One electron on the bare nuclei of CH₅ClSi (SMILES C[SiH2]Cl)

The 8 nuclei of CH₅ClSi are fixed by this idealized Z-matrix, in bohr and degrees:
C1
Si2 C1 3.5
Cl3 Si2 3.85 C1 110
H4 C1 2.05 Si2 111 Cl3 60
H5 C1 2.05 Si2 111 Cl3 −60
H6 C1 2.05 Si2 111 Cl3 180
H7 Si2 2.8 C1 111 H4 −60
H8 Si2 2.8 C1 111 H4 180
One nonrelativistic electron in ℝ³ has H = −½Δ − Σ Zᵢ/rᵢ in atomic units. We enclose the deepest levels of this ion, CH₅ClSi⁴¹⁺.

Bounds are rounded outwards (lower ones down, upper ones up). Percentages come from the printed numbers.

Near a nucleus Z, the other 7 attract by Φ + U₁ + U₂ + …, where the multipole Uₗ has the angular mean square (Mₗrˡ)²/(2l+1), so M₁ is the field. Its 1s level should be near e = −Z²/2 − Φ. Distances are shown rounded, but all sums use them unrounded.
Si2: Φ = 6/3.5 + 17/3.85 + 3×1/4.65 + 2×1/2.8 ≈ 7.490, so e ≈ −105.490. The fields, 1.1 from Cl3, 0.49 from C1, 0.13 from H7, 0.13 from H8 and 3 more, combine to M₁ = 0.968; M₂ = 0.241 and M₃ = 0.120.
Cl3: Φ = 6/6.02 + 14/3.85 + 2×1/6.38 + 1/7.84 + 2×1/5.43 ≈ 5.442, so e ≈ −149.942. The fields, 0.94 from Si2, 0.17 from C1, 0.034 from H7, 0.034 from H8 and 3 more, combine to M₁ = 1.20; M₂ = 0.273 and M₃ = 0.066.

Cutting space into disjoint balls and their exterior, with Neumann conditions, lowers every level. For a nucleus alone in a ball of radius d, the slopes of hydrogen's regular s and p solutions at Zd give floors, in units of Z²: Cl (d = 0.9) has its first two levels above −0.501×289 and −0.126×289; Si (d = 1) has its first two levels above −0.501×196 and −0.127×196; C (d = 0.8) has no level under −0.509×36; H (d = 0.6) has no level under −2.557. In Cl3's ball the others attract by at most Σ Z/(distance − 0.9) ≈ 6/5.12 + 14/2.95 + 2×1/5.48 + 1/6.94 + 2×1/4.53, which rounds up to 6.9. The exterior's potential is harmonic, so it is lowest on some ball's surface. For each ball, here are that attraction, the floors under its first two levels, and the floor under the potential on its surface.
ball | others | first | second | surface
C1 | 11.3 | −29.7 | – | −18.8
Si2 | 10.3 | −108.5 | −35.2 | −24.3
Cl3 | 6.9 | −151.7 | −43.4 | −25.8
H7 (the worst H) | 12.0 | −14.6 | – | −13.7
So at most 2 levels lie under ρ = −43.4, set by Cl3's second level, and the ground energy is at least −151.7, against −882 for the united atom. The balls tried give no ρ a full hartree above the 1s levels of C, so those aren't enclosed.

With that count, Temple's lower bound lies about σ²/(−43.4 − e) under the energy of a trial function with variance σ². A plain 1s has σ² ≈ M₁²/Z² + 9M₂²/2Z⁴ + 45M₃²/Z⁶. The factor 1 + Σ Uₗ(1/(lZ²) + r/((l+1)Z)), over l ≤ L, cancels those multipoles and gains about 9M₁²/4Z⁴ + 15M₂²/2Z⁶ + 525M₃²/8Z⁸.
Si2: σ² ≈ 0.968²/196 + 0.241²/8537 + 0.120²/167323 ≈ 0.0048, and with every remainder bounded it is at most 0.0048, costing 0.0048/62.1 = 7.7×10⁻⁵. Polarizing gains 5.5×10⁻⁵ + 5.8×10⁻⁸ + 6.4×10⁻¹⁰, and leaves σ² ≤ 7.2×10⁻⁶, 1.2×10⁻⁷, 2.3×10⁻⁸ for L = 1, 2, 3.
Cl3: σ² ≈ 1.20²/289 + 0.273²/18560 + 0.066²/536390 ≈ 0.0050, and with every remainder bounded it is at most 0.0050, costing 0.0050/107 = 4.7×10⁻⁵. Polarizing gains 3.9×10⁻⁵ + 2.3×10⁻⁸ + 4.1×10⁻¹¹, and leaves σ² ≤ 4.3×10⁻⁶, 2.0×10⁻⁸, 1.1×10⁻⁸ for L = 1, 2, 3.

Lehmann's method treats the 2 functions together: if (H−λ)(H−ρ) is negative on the span of m of them, m levels lie between λ and ρ. Terms between sites are bounded by Cauchy–Schwarz. This and Ritz's upper bounds take 0.2 s of interval arithmetic. The table has each level's enclosure without polarization, its widths before rounding as L grows, and the best enclosure.
level | near | L=0 | widths at L=1, 2, 3 | best | width/Φ
1 | Cl3 | [−149.942088, −149.942040] | 4×10⁻⁸, 2×10⁻¹⁰, 1×10⁻¹⁰ | [−149.942079172, −149.942079171] | 2×10⁻⁸%
2 | Si2 | [−105.489804, −105.489726] | 1×10⁻⁷, 2×10⁻⁹, 3×10⁻¹⁰ | [−105.489781517, −105.489781515] | 3×10⁻⁸%

To more digits Si2's e is in [−105.4897266, −105.4897265], so level 2 lies between 5.49×10⁻⁵ and 5.51×10⁻⁵ below it. The balls' −151.7 was 1.2% too low.